When does the finite-range well (1 − r³)² first bind in two dimensions, |m| = 1? Pointwise and averaged bounds

Take H = −∇² − g v(r) (ħ = 1, mass ½) in the continuum in two dimensions, with v(r) = (1 − r³)² for r < 1 and v = 0 beyond. Bound states with |m| = 1 appear at g = g₁, g₂, …. Write the radial function at zero energy as r f, and bound g₁ by iterating from f₀ = 1 − r²/2. Compare the start 1 − r⁴/3, and the case of |m| = 2.

Bounds are rounded outwards (lower ones down, upper ones up), and Temple's parameter ρ is rounded down. Errors and gaps come from the printed numbers.

Let h = Gf be the bounded solution of −h″ − 3h′/r = v f on r ≤ 1 with h′(1) = −2h(1), which joins on to the radial function 1/r outside. G has a positive kernel and eigenvalues 1/gⱼ, so g₁ lies between the extremes of f/Gf for any positive f (Collatz–Wielandt). Put fₙ₊₁ = Gfₙ.

v f₀ = 1 − r²/2 − 2r³ + r⁵ + r⁶ − r⁸/2
f₁ = 27/280 − r²/8 + r⁴/48 + 2r⁵/35 − r⁷/63 − r⁸/80 + r¹⁰/240
f₀/f₁ has its minimum 1/(27/280) = 280/27 ≈ 10.370 at r = 0, and has its maximum (1/2)/(127/5040) = 2520/127 ≈ 19.843 at r = 1.
v f₁ = 27/280 − r²/8 − 27r³/140 + r⁴/48 + 43r⁵/140 + 27r⁶/280 − 29r⁷/504 − 141r⁸/560 + 143r¹⁰/2520 + 23r¹¹/280 − 61r¹³/2520 − r¹⁴/80 + r¹⁶/240
f₂ = 4989083/660441600 − 27r²/2240 + r⁴/192 + 27r⁵/4900 − r⁶/2304 − 43r⁷/8820 − 27r⁸/22400 + 29r⁹/49896 + 47r¹⁰/22400 − 143r¹²/423360 − 23r¹³/54600 + 61r¹⁵/642600 + r¹⁶/23040 − r¹⁸/86400
f₁/f₂ has its minimum (27/280)/(4989083/660441600) = 63685440/4989083 ≈ 12.765 at r = 0, and has its maximum (127/5040)/(184897/105557760) = 2659888/184897 ≈ 14.386 at r = 1. Then f₃ and f₄ are found in the same way, but not written out.

G is symmetric, so aᵢ₊ⱼ = ∫₀¹ r³ v fᵢ fⱼ dr depends only on i + j, and each aₖ/aₖ₊₁ is a Rayleigh quotient above g₁.
a₀ = 1/4 − 1/6 − 2/7 + 1/32 + 2/9 + 1/10 − 1/22 − 1/12 + 1/56 = 4453/110880 ≈ 0.04016053
a₁ ≈ 0.0028446911, a₀/a₁ ≈ 14.11771
a₂ ≈ 0.00020618180, a₁/a₂ ≈ 13.79700
a₃ ≈ 0.000015009488, a₂/a₃ ≈ 13.73676
a₄ ≈ 1.0936465×10⁻⁶, a₃/a₄ ≈ 13.72426

Temple's inequality needs a number ρ ≤ g₂. Here Tr G = ∫₀¹ r v dr/2 = 9/80 = 0.1125, so g₁ ≤ a₁/a₂ ≤ 13.8 gives g₂ ≥ 1/(9/80 − 1/13.8) ≥ 24.9. With ρ = 24.9, g₁ ≥ (ρaₖ₊₁ − aₖ)/(ρaₖ₊₂ − aₖ₊₁) if the numerator is positive, and k = 0 gives about 0.0306723/0.00228924. The row for fₙ gives the extremes of fₙ₋₁/fₙ, and then Temple's lower and Rayleigh's upper bound from the unrounded moments up to a₂ₙ, each pair with its relative gap.

iterate | least ratio | greatest | gap/g₁ | Temple | Rayleigh | gap/g₁
f₁ | 10.3 | 19.9 | 70% | 13.39 | 13.798 | 3.0%
f₂ | 12.76 | 14.39 | 12% | 13.708 | 13.7243 | 0.12%
f₃ | 13.47 | 13.85 | 2.8% | 13.72026 | 13.72099 | 0.0053%
f₄ | 13.663 | 13.747 | 0.61% | 13.720793 | 13.7208278 | 0.00025%

A validated node count gives 13.72081977 < g₁ < 13.72081978, and g₂ ≈ 62.36. Measured from the middle of that interval, the last step divided the least ratio's error by 4.3 and Rayleigh's by 21. Knowing g₂ ≥ 62.3 would raise Temple's bound at f₂ to 13.720725, and cut its error from 0.093% to 0.00069%.

Starting instead from f₀ = 1 − r⁴/3:
v f₀ = 1 − 2r³ − r⁴/3 + r⁶ + 2r⁷/3 − r¹⁰/3
f₁ = 233/2160 − r²/8 + 2r⁵/35 + r⁶/144 − r⁸/80 − 2r⁹/297 + r¹²/504
f₀/f₁ has its minimum 1/(233/2160) = 2160/233 ≈ 9.2704 at r = 0, and has its maximum (2/3)/(183/6160) = 12320/549 ≈ 22.441 at r = 1. Indeed f₀ − (2160/233)f₁ = r²(62370 − 17941r² − 28512r³ − 3465r⁴ + 6237r⁶ + 3360r⁷ − 990r¹⁰)/53823 ≥ 0. Then f₂ is found in the same way, but not written out.
a₀ = 1/4 − 2/7 − 1/12 + 1/10 + 4/33 + 1/108 − 1/21 − 2/135 + 1/162 = 983/17820 ≈ 0.05516274
a₁ ≈ 0.003817654, a₀/a₁ ≈ 14.44938
a₂ ≈ 0.0002754786, a₁/a₂ ≈ 13.85826
So a₁/a₂ gives g₁ ≤ 13.86, an error of 1.0% instead of 0.56%, and f₁/f₂ lies between 12.4 and 14.63, a gap of 16% instead of 12%.

For |m| = 2, the radial function is r²f, −h″ − 5h′/r = v f with h′(1) = −4h(1), and aᵢ₊ⱼ = ∫₀¹ r⁵ v fᵢ fⱼ dr. From f₀ = 1 − 2r²/3:
v f₀ = 1 − 2r²/3 − 2r³ + 4r⁵/3 + r⁶ − 2r⁸/3
f₁ = 51/1120 − r²/12 + r⁴/48 + 2r⁵/45 − 4r⁷/231 − r⁸/96 + r¹⁰/210
f₀/f₁ has its minimum 1/(51/1120) = 1120/51 ≈ 21.961 at r = 0, and has its maximum (1/3)/(25/5544) = 1848/25 = 73.92 at r = 1.
v f₁ = 51/1120 − r²/12 − 51r³/560 + r⁴/48 + 19r⁵/90 + 51r⁶/1120 − 109r⁷/1848 − 263r⁸/1440 + 53r¹⁰/880 + 47r¹¹/720 − 31r¹³/1155 − r¹⁴/96 + r¹⁶/210
f₂ = 300979/197683200 − 17r²/4480 + r⁴/384 + 17r⁵/8400 − r⁶/2880 − 19r⁷/6930 − 17r⁸/35840 + 109r⁹/216216 + 263r¹⁰/201600 − 53r¹²/168960 − 47r¹³/159120 + 31r¹⁵/329175 + r¹⁶/30720 − r¹⁸/83160
f₁/f₂ has its minimum (51/1120)/(300979/197683200) = 63011520/2106853 ≈ 29.908 at r = 0, and has its maximum (25/5544)/(531103/4966241280) = 67184000/1593309 ≈ 42.166 at r = 1.
a₀ = 1/6 − 1/6 − 2/9 + 2/45 + 8/33 + 1/12 − 8/117 − 2/21 + 1/36 = 547/45045 ≈ 0.01214341
a₁ ≈ 0.00030193591, a₀/a₁ ≈ 40.21851
a₂ ≈ 8.0214150×10⁻⁶, a₁/a₂ ≈ 37.64123
a₃ ≈ 2.1719584×10⁻⁷, a₂/a₃ ≈ 36.93172
a₄ ≈ 5.9169439×10⁻⁹, a₃/a₄ ≈ 36.70744
Tr G² = 41/46592 ≈ 0.00087998 and g₁ ≤ a₁/a₂ ≤ 37.65 allow ρ = 75.6. Temple's quotient at f₂ is about (8.39859×10⁻⁶)/(2.30125×10⁻⁷), so the moments give 36.495 ≤ g₁ ≤ 36.71, while f₁/f₂ lies between 29.9 and 42.2. These gaps are 0.59% and 34% of the node count's g₁ ≈ 36.59.